A dilute three-dimensional Bose gas with four repulsive steps

Spinless bosons fill space, with ħ = mass = 1 and a pair potential v(r) that is 36 up to r = 0.5, 25 up to r = 0.7, 16 up to r = 0.8, 9 up to r = 1 and 0 beyond. We bound the ground-state energy per particle, e, in the thermodynamic limit, at the densities n = 0.0002, n = 2×10⁻⁷, n = 5×10⁻¹² and n = 10⁻¹⁶.

Bounds on e are rounded outwards (lower ones down, upper ones up), and the gaps between them come from the printed numbers. Each k² is rounded down.

Solve ∇²f = vf outwards, with sinh(κr)/r and cosh(κr)/r, κ = √v: κ = 6 gives f′/f = 4.030 at r = 0.5, κ = 5 gives f′/f = 3.699 at r = 0.7, κ = 4 gives f′/f = 3.220 at r = 0.8 and κ = 3 gives f′/f = 2.378 at r = 1. Matching 1 − a/r gives the scattering length a = 2.378/3.378 = 0.7040. Energies marked * are in units of the dilute limit, 2πna. The mean field would give e* ≤ 8.072.

Dyson's lemma. If −∇²f + vf = k²f has f > 0 and f′ ≥ 0 up to R, then integrating along rays in the other particles' Voronoi cells gives H ≥ k²X/2, where X counts the particles with a neighbour within R. The others form a packing, so their share is at most √2/(nR³) (Hales), and e ≥ k²(1 − share)/2.

From above, take such an f with f′(b) just above 0, scaled to 1 from b on. Its product over pairs has e = (n/2)∫g(v − ½∇²ln f) (Jackson–Feenberg). The bracket is nonnegative, and as f ≤ 1 the pair distribution obeys g ≤ f²/(1 − h)², with h = n∫(1 − f²). So e ≤ e₂/(1 − h)², where e₂ = (n/2)∫(f′² + vf²).

Quantity | n = 0.0002 | n = 2×10⁻⁷ | n = 5×10⁻¹² | n = 10⁻¹⁶
na³ | 0.0000698 | 6.98×10⁻⁸ | 1.74×10⁻¹² | 3.49×10⁻¹⁷
R | 24 | 230 | 8800 | 320000
k² | 0.000161 | 1.74×10⁻⁷ | 3.09×10⁻¹² | 6.44×10⁻¹⁷
packed share | 0.512 | 0.5812 | 0.415 | 0.432
e* ≥ | 0.0444 | 0.0411 | 0.0408 | 0.0413
b | 8 | 80 | 3000 | 100000
h | 0.02370 | 0.00228 | 0.0000797 | 1.77×10⁻⁶
e₂* | 1.11605 | 1.01066 | 1.0003 | 1.0000
e* ≤ | 1.1709 | 1.0153 | 1.0005 | 1.0001

Cells (Lieb–Yngvason). In Neumann cells of side ℓ, keep a share η of the kinetic energy, with gap Δ = ηπ²/(2ℓ²), and turn the rest into UX, with U = (1 − η)k²/2. In the constant state |0⟩ of p particles, let q be the chance that a pair is within R, and q₀ ≤ 1 its value without walls. Then ⟨X⟩ ≥ x = p(q/q₀)(1 − (1 − q₀)^(p−1)), and counting pairs gives ⟨X²⟩/⟨X⟩ ≤ w = min(p, p(p − 1)q[2 + (p − 2)(4q₀ + (p − 3)q)]/x). Since X ≥ X|0⟩⟨0|X/⟨X⟩, the cell's energy Eₚ is at least the smaller root of E² − (Δ + Uw)E + ΔUx, and E₁ = 0. If Eₚ ≥ μp − c up to a p at which Eₚ ≥ μp, superadditivity extends that to all p, and e ≥ μ − c/(nℓ³). The tables show a few p, and their x, w and Eₚ* use unrounded inputs.

n = 0.0002: ℓ = 22, R = 9.1, k² = 0.00324 and η = 0.43 give Δ* = 4.96, U* = 1.04 and q = 0.1770. Take μ* = 0.2645.
p | 2 | 4 | 6
x | 0.3541 | 1.557 | 2.966
w | 2.000 | 4.000 | 6.000
Eₚ* | 0.2704 | 0.9892 | 1.594
Eₚ* − μ*p | −0.2586 | −0.0688 | 0.007
The worst of all p ≤ 6 is p = 1, so e* ≥ 0.2645 − 0.2645/2.1296, which certifies 0.140.

n = 2×10⁻⁷: ℓ = 270, R = 73, k² = 0.00000552 and η = 0.31 give Δ* = 23.7, U* = 2.15 and q = 0.05985. Take μ* = 0.5415.
p | 2 | 4 | 10 | 16
x | 0.1197 | 0.6604 | 3.908 | 8.403
w | 2.000 | 3.026 | 10.00 | 16.00
Eₚ* | 0.2198 | 1.160 | 4.953 | 8.670
Eₚ* − μ*p | −0.8632 | −1.006 | −0.462 | 0.006
The worst of all p ≤ 16 is p = 4, so e* ≥ 0.5415 − 1.006/3.9366, which certifies 0.285.

n = 5×10⁻¹²: ℓ = 14000, R = 1700, k² = 4.3×10⁻¹⁰ and η = 0.13 give Δ* = 148, U* = 8.46 and q = 0.006517. Take μ* = 1.1666.
p | 2 | 7 | 14 | 29 | 43
x | 0.01303 | 0.2686 | 1.134 | 4.789 | 10.13
w | 2.000 | 2.323 | 3.368 | 8.160 | 16.17
Eₚ* | 0.098989 | 2.0303 | 8.4487 | 32.488 | 55.229
Eₚ* − μ*p | −2.234211 | −6.1359 | −7.8837 | −1.3434 | 5.0652
The worst of all p ≤ 43 is p = 14, so e* ≥ 1.1666 − 7.8837/13.72, which certifies 0.591.

n = 10⁻¹⁶: ℓ = 820000, R = 48000, k² = 1.9×10⁻¹⁴ and η = 0.052 give Δ* = 863, U* = 20.4 and q = 0.0007859. Take μ* = 1.589.
p | 2 | 27 | 55 | 131 | 207
x | 0.001572 | 0.5460 | 2.283 | 12.68 | 30.79
w | 2.000 | 2.583 | 4.442 | 16.26 | 38.71
Eₚ* | 0.03056 | 10.60 | 44.12 | 231.6 | 450.5
Eₚ* − μ*p | −3.14744 | −32.303 | −43.275 | 23.441 | 121.577
The worst of all p ≤ 207 is p = 55, so e* ≥ 1.589 − 43.275/55.1368, which certifies 0.804.

Result | n = 0.0002 | n = 2×10⁻⁷ | n = 5×10⁻¹² | n = 10⁻¹⁶
e* ≥, cells reoptimized for Temple's Ux(Δ − Uw)/(Δ − Ux) | 0.109 | 0.254 | 0.579 | 0.801
best gap/upper bound | 88% | 72% | 41% | 20%